Effective mass along ∇x from the ground state's density, in a face-centred cubic lattice with space group Fm3̄

In the infinite continuum, H = −∇² + (∇²√ρ)/√ρ has ground state √ρ, where

ρ = 1 − 0.6 C₁ − 0.06 C₂ + 0.06 C₃
C₁ = cos x cos y cos z
C₂ = cos 2x + cos 2y + cos 2z
C₃ = cos(4x + 2z) + cos(4x − 2z) + cyclic

For small k along ∇x the lowest band is φ|k|². Bound φ = m/m*, which is also a mean-field condensate's superfluid fraction at this density. “+ cyclic” adds the two images, under x → y → z → x, of all the terms before it in its sum.

Bounds are rounded outwards (lower ones down, upper ones up). Percentages come from the printed numbers.

For periodic u, the state √ρ exp(iκ(x + u)) has energy κ²J, where J = ⟨ρ|∇(x + u)|²⟩ is a mean over the cell. The best u is exact to order κ², so φ = min J. Subdividing the cell proves 0.39 ≤ ρ ≤ 1.79, so φ ≥ 0.39. By Cauchy–Schwarz, any conserved current also gives a lower bound. A uniform one gives φ ≥ 1/⟨1/ρ⟩ ≥ 0.91, and straight streamlines (Leggett) the mean of each line's harmonic mean, φ ≥ 0.93. At fixed x, ρ averages to 1 − 0.06 cos 2x, so the best u(x) gives the harmonic mean of that, φ ≤ 0.999.

Any u has a residual r = ∇·ρ∇(x + u), and correcting it would lower J by exactly ⟨r (−∇·ρ∇)⁻¹ r⟩. Replacing ρ there by its extremes puts the minimum between J − R/0.39 and J − R/1.79, where R = ⟨r (−∇²)⁻¹ r⟩. These 33 waves are needed, with −∇²f = tf:

wave | t | mean square
f₁ = sin x cos y cos z | 3 | 1/8
f₂ = sin 2x | 4 | 1/2
f₃ = sin 4x cos 2z | 20 | 1/4
f₄ = sin 2x cos 4y | 20 | 1/4
f₅ = sin 2x cos 2y | 8 | 1/4
f₆ = sin 2x cos 2z | 8 | 1/4
f₇ = sin 3x cos y cos z | 11 | 1/8
f₈ = sin x cos 3y cos z | 11 | 1/8
f₉ = sin x cos y cos 3z | 11 | 1/8
f₁₀ = sin 2x cos 2y cos 2z | 12 | 1/8
f₁₁ = sin 4x | 16 | 1/2
f₁₂ = sin 3x cos 3y cos z | 19 | 1/8
f₁₃ = sin 3x cos y cos 3z | 19 | 1/8
f₁₄ = sin x cos 3y cos 3z | 19 | 1/8
f₁₅ = sin 4x cos 2y cos 2z | 24 | 1/8
f₁₆ = sin 2x cos 4y cos 2z | 24 | 1/8
f₁₇ = sin 2x cos 2y cos 4z | 24 | 1/8
f₁₈ = sin 5x cos y cos z | 27 | 1/8
f₁₉ = sin x cos 5y cos z | 27 | 1/8
f₂₀ = sin x cos y cos 5z | 27 | 1/8
f₂₁ = sin 4x cos 4y | 32 | 1/4
f₂₂ = sin 4x cos 4z | 32 | 1/4
f₂₃ = sin 5x cos y cos 3z | 35 | 1/8
f₂₄ = sin 3x cos 5y cos z | 35 | 1/8
f₂₅ = sin x cos 3y cos 5z | 35 | 1/8
f₂₆ = sin 6x cos 2z | 40 | 1/4
f₂₇ = sin 2x cos 6y | 40 | 1/4
f₂₈ = sin 6x cos 4y cos 2z | 56 | 1/8
f₂₉ = sin 4x cos 2y cos 6z | 56 | 1/8
f₃₀ = sin 2x cos 6y cos 4z | 56 | 1/8
f₃₁ = sin 8x | 64 | 1/2
f₃₂ = sin 8x cos 4z | 80 | 1/4
f₃₃ = sin 4x cos 8y | 80 | 1/4

∇x·∇C₁ = −f₁, ∇x·∇C₂ = −2 f₂ and ∇x·∇C₃ = −8 f₃ − 4 f₄. So u = 0 has r = 0.6 f₁ + 0.12 f₂ − 0.48 f₃ − 0.24 f₄ and R = 0.6²×(1/8)/3 + 0.12²×(1/2)/4 + 0.48²×(1/4)/20 + 0.24²×(1/4)/20 ≈ 0.02040, giving 0.947 ≤ φ ≤ 0.989. Next vary u in f₁, f₂, f₃ and f₄.

−∇·(C₁∇f₁) = (1/4) f₂ + (1/2) f₅ + (1/2) f₆ + (3/4) f₁₀
−∇·(C₂∇f₁) = (1/2) f₁ + (5/2) f₇ + (5/2) f₈ + (5/2) f₉
−∇·(C₃∇f₁) = (3/2) f₇ + (3/2) f₈ − (3/2) f₉ + (1/2) f₁₂ − (1/2) f₁₃ + (1/2) f₁₄ + (5/2) f₁₈ − (5/2) f₁₉ + (5/2) f₂₀ + (9/2) f₂₃ + (9/2) f₂₄ + (9/2) f₂₅
−∇·(C₁∇f₂) = f₁ + 3 f₇
−∇·(C₂∇f₂) = 4 f₅ + 4 f₆ + 4 f₁₁
−∇·(C₃∇f₂) = 4 f₆ + 8 f₁₇ + 8 f₂₁ + 12 f₂₆
−∇·(C₁∇f₃) = (7/2) f₇ + (9/2) f₁₃ + (11/2) f₁₈ + (13/2) f₂₃
−∇·(C₂∇f₃) = 6 f₆ + 8 f₁₁ + 20 f₁₅ + 12 f₂₂ + 14 f₂₆
−∇·(C₃∇f₃) = 12 f₁₅ + 12 f₁₆ + 28 f₂₈ + 28 f₂₉ + 16 f₃₁ + 20 f₃₂
−∇·(C₁∇f₄) = (7/2) f₈ + (9/2) f₁₂ + (11/2) f₁₉ + (13/2) f₂₄
−∇·(C₂∇f₄) = 6 f₅ + 20 f₁₆ + 12 f₂₁ + 14 f₂₇
−∇·(C₃∇f₄) = 4 f₁₁ − 12 f₁₆ + 12 f₁₇ + 28 f₂₈ + 28 f₃₀ + 20 f₃₃

With coefficients c₁, c₂, c₃ and c₄, J = 1 − 0.15 c₁ − 0.12 c₂ + 0.24 c₃ + 0.12 c₄ + 0.37125 c₁² − 0.15 c₁c₂ + 2 c₂² + 5 c₃² + 5 c₄². Near its minimum, u = 0.21 f₁ + 0.04 f₂ − 0.02 f₃ − 0.01 f₄ has J ≈ 0.97851 and
r = 0.0003 f₁ − 0.0085 f₂ − 0.08 f₃ − 0.04 f₄ + 0.069 f₅ + 0.0558 f₆ + 0.0426 f₇ − 0.0084 f₈ + 0.0504 f₉ + 0.0945 f₁₀ + 0.0024 f₁₁ − 0.0333 f₁₂ − 0.0477 f₁₃ − 0.0063 f₁₄ − 0.0096 f₁₅ − 0.0048 f₁₆ − 0.012 f₁₇ − 0.0975 f₁₈ − 0.0015 f₁₉ − 0.0315 f₂₀ − 0.0264 f₂₁ − 0.0144 f₂₂ − 0.1347 f₂₃ − 0.0957 f₂₄ − 0.0567 f₂₅ − 0.0456 f₂₆ − 0.0084 f₂₇ + 0.0504 f₂₈ + 0.0336 f₂₉ + 0.0168 f₃₀ + 0.0192 f₃₁ + 0.024 f₃₂ + 0.012 f₃₃.
Then R ≈ 0.000715 (its largest parts being 21% from f₅, 14% from f₆ and 13% from f₁₀), so 0.9766 ≤ φ ≤ 0.9782. The best u has the symmetry of ∇x·∇ρ, and all such waves up to a cutoff give:

symmetrized waves in u | J ≤ | φ ≥ | φ ≤ | width/(1 − φ) | time
16 with t ≤ 20 | 0.97795 | 0.97734 | 0.97782 | 2.1% | 1 ms
39 with t ≤ 40 | 0.977679 | 0.977575 | 0.977656 | 0.36% | 2 ms
87 with t ≤ 72 | 0.977641 | 0.977624 | 0.977637 | 0.058% | 3 ms
193 with t ≤ 123 | 0.97763256 | 0.97763205 | 0.97763245 | 0.0018% | 6 ms

So 1.02287930 ≤ m*/m ≤ 1.02287973. Second order in ρ − 1 gives 1 − 0.02040, which is provably too high, by about 8.8% of 1 − φ.

Changing the modulation gives:

ρ | second order | certified φ
1 − 0.3 C₁ − 0.03 C₂ + 0.03 C₃ | 0.9949 | [0.9947, 0.9948]
1 + 0.3 C₁ + 0.03 C₂ − 0.03 C₃ | 0.9949 | [0.9949, 0.9950]
1 − 0.06 C₂ + 0.06 C₃ | 0.9946 | [0.9945, 0.9946]
1 − 0.6 C₁ + 0.06 C₃ | 0.9814 | [0.9806, 0.9807]
1 − 0.6 C₁ − 0.06 C₂ | 0.9832 | [0.9811, 0.9812]